Ising model on the lattice of coupled ladders, with J₁, J₁′, J₂, J₄, J₅ and h

The infinite lattice of coupled ladders has sites (0,0), (3,0), repeated with periods (0,3) and (7,0), with metric R² = x² + y². Each site has a spin σ = ±1, and H = Σ J σᵢσⱼ − Σ h σᵢ, counting each pair once, with couplings labelled by symmetry class.

class | R² | example | pairs per site
1 | 9 | (0,0) to (0,3) | 1
1′ | 9 | (0,0) to (3,0) | 1/2
2 | 16 | (−4,0) to (0,0) | 1/2
4 | 25 | (−4,0) to (0,3) | 1
5 | 36 | (0,0) to (0,6) | 1

Bound the ground-state energy per site, E₀, for (J₁, J₁′, J₂, J₄, J₅, h) = (4, 2, −2, −3, 3, 1), (5, −5, 2, −1, 1, 11), (3, 1, 1, −1, 1, 2) and (6, −2, 5, 5, 2, 18).

With spatial averages M = ⟨σ⟩ and C = ⟨σᵢσⱼ⟩, the energy per site is E = J₁C₁ + (1/2)J₁′C₁′ + (1/2)J₂C₂ + J₄C₄ + J₅C₅ − hM. An inequality that holds in every state of a small cluster can be averaged over all the cluster's symmetry images. That makes it a linear constraint on these moments in any configuration, periodic or not. Below, a, b, c, … are the values on a cluster's sites, in order, and brackets give the classes of their pairs. Each step adds a constraint that the last optimum violates, and minimizes E again. The steps were picked from a wider search, with the final certificate known.

For (4, 2, −2, −3, 3, 1), E = −M + 4C₁ + C₁′ − C₂ − 3C₄ + 3C₅. Term by term, E ≥ −13 at the moments (M, C₁, C₁′, C₂, C₄, C₅) = (1, −1, −1, 1, 1, −1).
On the pair a (0,0), b (0,6) [in class 5], L₁ = ⟨(1−a)(1−b)⟩ = 1 − 2M + C₅ ≥ 0. It was −2 at the last optimum; now linear programming gives E ≥ −12 at (0, −1, −1, 1, 1, −1).
On the straight row a (0,−3), b (0,0), c (0,3) [ab, bc in class 1; ac in 5], ⟨(a+b+c)²⟩ = 3 + 4C₁ + 2C₅ ≥ 1, as the sum is odd, so L₂ = 1 + 2C₁ + C₅ ≥ 0. It was −2; now E ≥ −8 at (0, 0, −1, 1, 1, −1).
On (0,−3), (−4,0), (0,3) [ab, bc in 4; ac in 5], (a−b+c)² ≥ 1 gives L₃ = 1 − 2C₄ + C₅ ≥ 0. It was −2; now E ≥ −7 at (1, −1, −1, 1, 1, 1).
On (0,0), (3,0) [in class 1′], L₄ = ⟨(1−a)(1−b)⟩ = 1 − 2M + C₁′ ≥ 0. It was −2; now E ≥ −6 at (0, −1, −1, 1, 1, 1).
On (−4,0), (0,0), (0,3) [bc in 1; ab in 2; ac in 4], (b+c−a)² ≥ 1 gives L₅ = 1 + C₁ − C₂ − C₄ ≥ 0. It was −2; now E ≥ −5 at (0, 0, −1, 1, 0, −1).
The certificate is E + 5 = (7/4)L₂ + (5/4)L₃ + (1/2)L₄ + (1/2)L₅ + (1/2)(1 + C₁′) + (1/2)(1 − C₂), in which no term is negative. From above, a search of periodic cells suggests σ = −1 only where 2x + y ≡ 0, 1 mod 4 (8-site cell). Per cell 4 of 8, 4 of 4, 0 of 4, 4 of 8 and 8 of 8 pairs are antiparallel, which matches the optimum, so E₀ = −5.
Relative to the ordering energy (a uniformly random configuration’s energy minus this one’s), 5, the gap went 160%, 140%, 60%, 40%, 20%, 0, and dropping one constraint reopens it to 60% (L₂), 40% (L₃) or 20% (L₅). Dropping just L₄ costs nothing. For general couplings the multipliers are (J₁ + J₄ + 2J₅)/4 on L₂, (2J₅ − J₁ − J₄)/4 on L₃, h/2 on L₄, (J₁ − J₄ − 2J₅)/2 on L₅, (J₁′ − h)/2 on (1 + C₁′) and (J₄ + 2J₅ − J₁ − J₂)/2 on (1 − C₂). Varying J₂ alone, the proof holds for J₂ ≤ −1. Above −1 the structure is beaten by σ = −1 only where 2x + 7y ≡ 0, 13 mod 14 (4-site cell), with moments (0, −1, −1, −1, 1, 1).

For (5, −5, 2, −1, 1, 11), E = −11M + 5C₁ − (5/2)C₁′ + C₂ − C₄ + C₅. With L₁ to L₅, E ≥ −39/2 at (1, −1, 1, −1, 1, 1).
On (0,0), (0,3) [in class 1], L₆ = ⟨(1−a)(1−b)⟩ = 1 − 2M + C₁ ≥ 0. It was −2; now E ≥ −19/2 at (1, 1, 1, −1, 1, 1).
On (−4,0), (0,0) [in class 2], L₇ = ⟨(1−a)(1−b)⟩ = 1 − 2M + C₂ ≥ 0. It was −2; now E ≥ −53/6 at (1/3, −1/3, 1, −1/3, 1/3, −1/3).
The certificate is E + 53/6 = (1/6)L₁ + (1/3)L₂ + (1/2)L₃ + (13/3)L₆ + L₇ + (5/2)(1 − C₁′). Take σ = −1 only where 3x − y ≡ 0 mod 9 (6-site cell). Per cell 4 of 6, 0 of 3, 2 of 3, 2 of 6 and 4 of 6 pairs are antiparallel, which matches the optimum, so E₀ = −53/6.
Relative to the ordering energy, 53/6, the gap went 121%, 7.5%, 0, and dropping one constraint reopens it to 1.9% (L₁), 7.5% (L₂), 7.5% (L₃), 75% (L₆) or 7.5% (L₇). As C₂ = −1/3 − (1/3)L₁ + (1/3)L₂ − (2/3)L₆ + L₇, any configuration within ε of E₀ has −1/3 − 2ε ≤ C₂ ≤ −1/3 + ε.

For (3, 1, 1, −1, 1, 2), E = −2M + 3C₁ + (1/2)C₁′ + (1/2)C₂ − C₄ + C₅. With L₁ to L₇, E ≥ −4 at (0, −1, −1, −1, 1, 1).
The certificate is E + 4 = L₂ + (1/2)L₄ + (1/2)L₆ + (1/2)(1 + C₁) + (1/2)(1 + C₂) + (1 − C₄). Take σ = −1 only where 2x + 7y ≡ 0, 13 mod 14 (4-site cell). Per cell 4 of 4, 2 of 2, 2 of 2, 0 of 4 and 0 of 4 pairs are antiparallel, which matches the optimum, so E₀ = −4.
Relative to the ordering energy, 4, dropping one constraint reopens the gap to 25% (L₂). Dropping just L₄ or L₆ costs nothing. The simpler choice of σ = +1 everywhere has moments (1, 1, 1, 1, 1, 1), so the certificate's nonzero terms are L₂ = 4, 1 + C₁ = 2 and 1 + C₂ = 2, and it lies 4 + (1/2)·2 + (1/2)·2 = 6 above the lower bound.

For (6, −2, 5, 5, 2, 18), E = −18M + 6C₁ − C₁′ + (5/2)C₂ + 5C₄ + 2C₅. With L₁ to L₇, E ≥ −31/2 at (1/3, −1/3, 1, −1/3, −1, −1/3).
On (−4,0), (0,3) [in class 4], L₈ = ⟨(1−a)(1−b)⟩ = 1 − 2M + C₄ ≥ 0. It was −2/3; now E ≥ −25/2 at (0, −1, 1, −1, −1, 1).
On the sites of L₅, (a+b+c)² ≥ 1 gives L₉ = 1 + C₁ + C₂ + C₄ ≥ 0. It was −2; now E ≥ −73/6 at (1/3, −1/3, 1, −1/3, −1/3, −1/3).
On a (0,−3), b (−4,0), c (0,0), d (0,3) [ac, cd in 1; bc in 2; ab, bd in 4; ad in 5], ⟨(a+b+c+d−1)²⟩ = 5 − 8M + 4C₁ + 2C₂ + 4C₄ + 2C₅ ≥ 1, so L₁₀ = 2 − 4M + 2C₁ + C₂ + 2C₄ + C₅ ≥ 0. It was −4/3; now E ≥ −10 at (1/2, 0, 1, 0, 0, 0).
The certificate is E + 10 = (3/8)L₁ + (11/4)L₆ + (7/8)L₇ + (7/4)L₈ + (13/8)L₁₀ + (1 − C₁′). Take σ = −1 only where 2x + 7y ≡ 0, 6 mod 28 (8-site cell). Per cell 4 of 8, 0 of 4, 2 of 4, 4 of 8 and 4 of 8 pairs are antiparallel, which matches the optimum, so E₀ = −10.
Relative to the ordering energy, 10, the gap went 55%, 25%, 22%, 0, and dropping one constraint reopens it to 3.0% (L₁), 19% (L₆), 12% (L₇), 35% (L₈) or 22% (L₁₀). The simpler choice of σ = −1 only where y ≡ 0 mod 9 (6-site cell) has moments (1/3, −1/3, 1, 1, −1/3, −1/3), so the certificate's nonzero term is L₇ = 4/3, and it lies (7/8)·(4/3) = 7/6 above the lower bound.

The searches whose results were kept took 0.5 s.